Contact forces on a line: energy bounds for AAAABC with masses 1 : 2 : 2

Particles on a continuous line, at zero total momentum, have H = Σpᵢ²/2mᵢ − Σgᵢⱼ δ(xᵢ − xⱼ), with ħ = 1, masses m_A = 1, m_B = 2 and m_C = 2, and couplings g_AA = 3, g_AB = 1, g_AC = 1 and g_BC = 3. Like particles are bosons. Bound the bottom E of the spectrum of AAAABC, and test its stability.

Bounds given as decimals are rounded outwards (lower ones down, upper ones up), and decimal values of ε down. Percentages come from the printed numbers.

Pairs. If the kinetic energy is shared out as Σaᵢⱼpᵢⱼ², with pᵢⱼ conjugate to xᵢ − xⱼ, each attractive pair contributes at least −g²/4a. With μ the reduced mass, the naive a = 1/(10μ) drops the pairs' overall motion, and Hall and Post's a = (mᵢ + mⱼ)/(2μΣm) does not. Their optimized version also mixes spectators' momenta into each pᵢⱼ (particles are numbered alphabetically). Percentages are gaps to the best upper bound, relative to its size.
The attractive pairs AA, AB, AC and BC get a = (1/5, 3/20, 3/20, 1/10) and E ≥ 6 × (−45/4) + 4 × (−5/3) + 4 × (−5/3) − 45/2 = −310/3 (153%), or a = (1/4, 9/32, 9/32, 1/4) and E ≥ 6 × (−9) + 4 × (−8/9) + 4 × (−8/9) − 9 = −631/9 (71%). With p₁₂ = (p₁ − p₂)/2, p₁₅ = (p₁ − p₅)/2 − (1/6)p₆, p₁₆ = (p₁ − p₆)/2 − (1/6)p₅ and p₅₆ = (p₅ − p₆)/2, the shares can be a = (0.4256, 0.1487, 0.1487, 0.3677), rounded down, and E ≥ −51.29 (25%).

Orderings. Cut space into the orderings of the particles, and split each contact's g into shares y and y′ for the two orderings that meet there. In one ordering, give the particles numbers u that step up by y from left to right. Completing the squares |∂ᵢΨ + 2mᵢuᵢΨ|², with Σmu shifted to 0, absorbs those shares and leaves the energy ε = −2[Σmu² − (Σmu)²/Σm], so E ≥ min ε. One choice is y = g/2. Another is Barta's, 2mᵢuᵢ = −∂ᵢ ln ψ for ψ = exp(−Σκᵢⱼ|xᵢ − xⱼ|) with κ = μg, and then ε is ψ's local energy. Mirror images are counted together.
Here κ = 3/2 (AA), 2/3 (AB), 2/3 (AC) and 3 (BC).
ordering | ε for y = g/2 | 2mu from ψ | its ε
AAAABC | −76 | −35/6, −17/6, 1/6, 19/6, −1/3, 17/3 | −307/9
AAAACB | −76 | −35/6, −17/6, 1/6, 19/6, −1/3, 17/3 | −307/9
AAABAC | −551/16 | −35/6, −17/6, 1/6, −5/3, 9/2, 17/3 | −359/9
AAABCA | −199/4 | −35/6, −17/6, 1/6, −5/3, 13/3, 35/6 | −391/9
AAACAB | −551/16 | −35/6, −17/6, 1/6, −5/3, 9/2, 17/3 | −359/9
AAACBA | −199/4 | −35/6, −17/6, 1/6, −5/3, 13/3, 35/6 | −391/9
AABAAC | −143/4 | −35/6, −17/6, −3, 3/2, 9/2, 17/3 | −383/9
AABACA | −271/16 | −35/6, −17/6, −3, 3/2, 13/3, 35/6 | −415/9
AABCAA | −41 | −35/6, −17/6, −3, 3, 17/6, 35/6 | −419/9
AACAAB | −143/4 | −35/6, −17/6, −3, 3/2, 9/2, 17/3 | −383/9
AACABA | −271/16 | −35/6, −17/6, −3, 3/2, 13/3, 35/6 | −415/9
ABAAAC | −831/16 | −35/6, −13/3, −3/2, 3/2, 9/2, 17/3 | −379/9
ABAACA | −27 | −35/6, −13/3, −3/2, 3/2, 13/3, 35/6 | −137/3
ACAAAB | −831/16 | −35/6, −13/3, −3/2, 3/2, 9/2, 17/3 | −379/9
BAAAAC | −83 | −17/3, −9/2, −3/2, 3/2, 9/2, 17/3 | −347/9
Halving is limited by BAAAAC, where u = (0, 1/2, 2, 7/2, 5, 11/2) and E ≥ −2[102 − 22²/8] = −83 (103%). Barta's choice is limited by AABCAA, and gives E ≥ −419/9 (14%).

Best shares. Maximizing min ε, with y + y′ ≥ g at each contact, is a convex problem, whose solution is rounded here. The last column compares its multipliers with the orderings' probabilities in the best one-term trial state, each rounded so that they add up to 1.
ordering | y | ε | probability
AAAABC | 1.5, 1.5, 1.5, −1.124, 1.5 | −41.08 | 0.090 / 0.108
AAAACB | 1.5, 1.5, 1.5, −1.124, 1.5 | −41.08 | 0.090 / 0.108
AAABAC | 1.5, 1.5, −0.147, 2.124, −0.341 | −41.06 | 0.067 / 0.072
AAABCA | 1.5, 1.5, −0.326, 1.5, 1.341 | −41.07 | 0.082 / 0.077
AAACAB | 1.5, 1.5, −0.147, 2.124, −0.341 | −41.06 | 0.067 / 0.072
AAACBA | 1.5, 1.5, −0.326, 1.5, 1.341 | −41.07 | 0.083 / 0.077
AABAAC | 1.5, 0.8, 1.147, 1.5, −0.471 | −41.08 | 0.055 / 0.055
AABACA | 1.5, 0.645, 1.326, 0.498, 1.471 | −41.07 | 0.066 / 0.059
AABCAA | 1.5, 0.502, 1.5, 0.502, 1.5 | −41.07 | 0.080 / 0.066
AACAAB | 1.5, 0.8, 1.147, 1.5, −0.471 | −41.08 | 0.055 / 0.055
AACABA | 1.5, 0.645, 1.326, 0.498, 1.471 | −41.07 | 0.066 / 0.059
ABAAAC | 1.726, 0.2, 1.5, 1.5, −0.591 | −41.08 | 0.049 / 0.048
ABAACA | 1.591, 0.355, 1.5, 0.355, 1.591 | −41.10 | 0.056 / 0.051
ACAAAB | 1.726, 0.2, 1.5, 1.5, −0.591 | −41.08 | 0.049 / 0.048
BAAAAC | −0.726, 1.5, 1.5, 1.5, −0.726 | −41.09 | 0.045 / 0.045
So E ≥ −41.10, and with six decimals in y, E ≥ −41.08 (0.46%, 0.1 s).

Upper bounds. The state exp(−Σ c × gap between neighbours) is continuous if each rate c depends only on the two groups that the gap separates, and an ordering then has weight Π1/c, as does its mirror image.
Barta's ψ has c = 35/6 (A|AAABC), 17/3 (B|AAAAC), 17/3 (C|AAAAB), 26/3 (AA|AABC), 61/6 (AB|AAAC), 61/6 (AC|AAAB), 16/3 (BC|AAAA), 17/2 (AAA|ABC) and 35/3 (AAB|AAC), and the weighted mean of its ε gives E ≤ −40.49. Rates (5.8, 6.2, 6.2, 8.8, 10, 10, 6.7, 9.1, 12) give −40.65, and a sum of six such terms gives −40.89 (11 s).

Result. The same method bounds the fragments, whose energies are the break-up thresholds. For the whole cluster, −41.08 ≤ E ≤ −40.89. The thresholds obey E(AAAAB) ≥ −27.68, E(AAAAC) ≥ −27.68, E(AAAA) + E(BC) ≥ −27.00 and E(AAABC) ≥ −21.92, and the rest are no lower than the last, so AAAABC is stable by at least 13.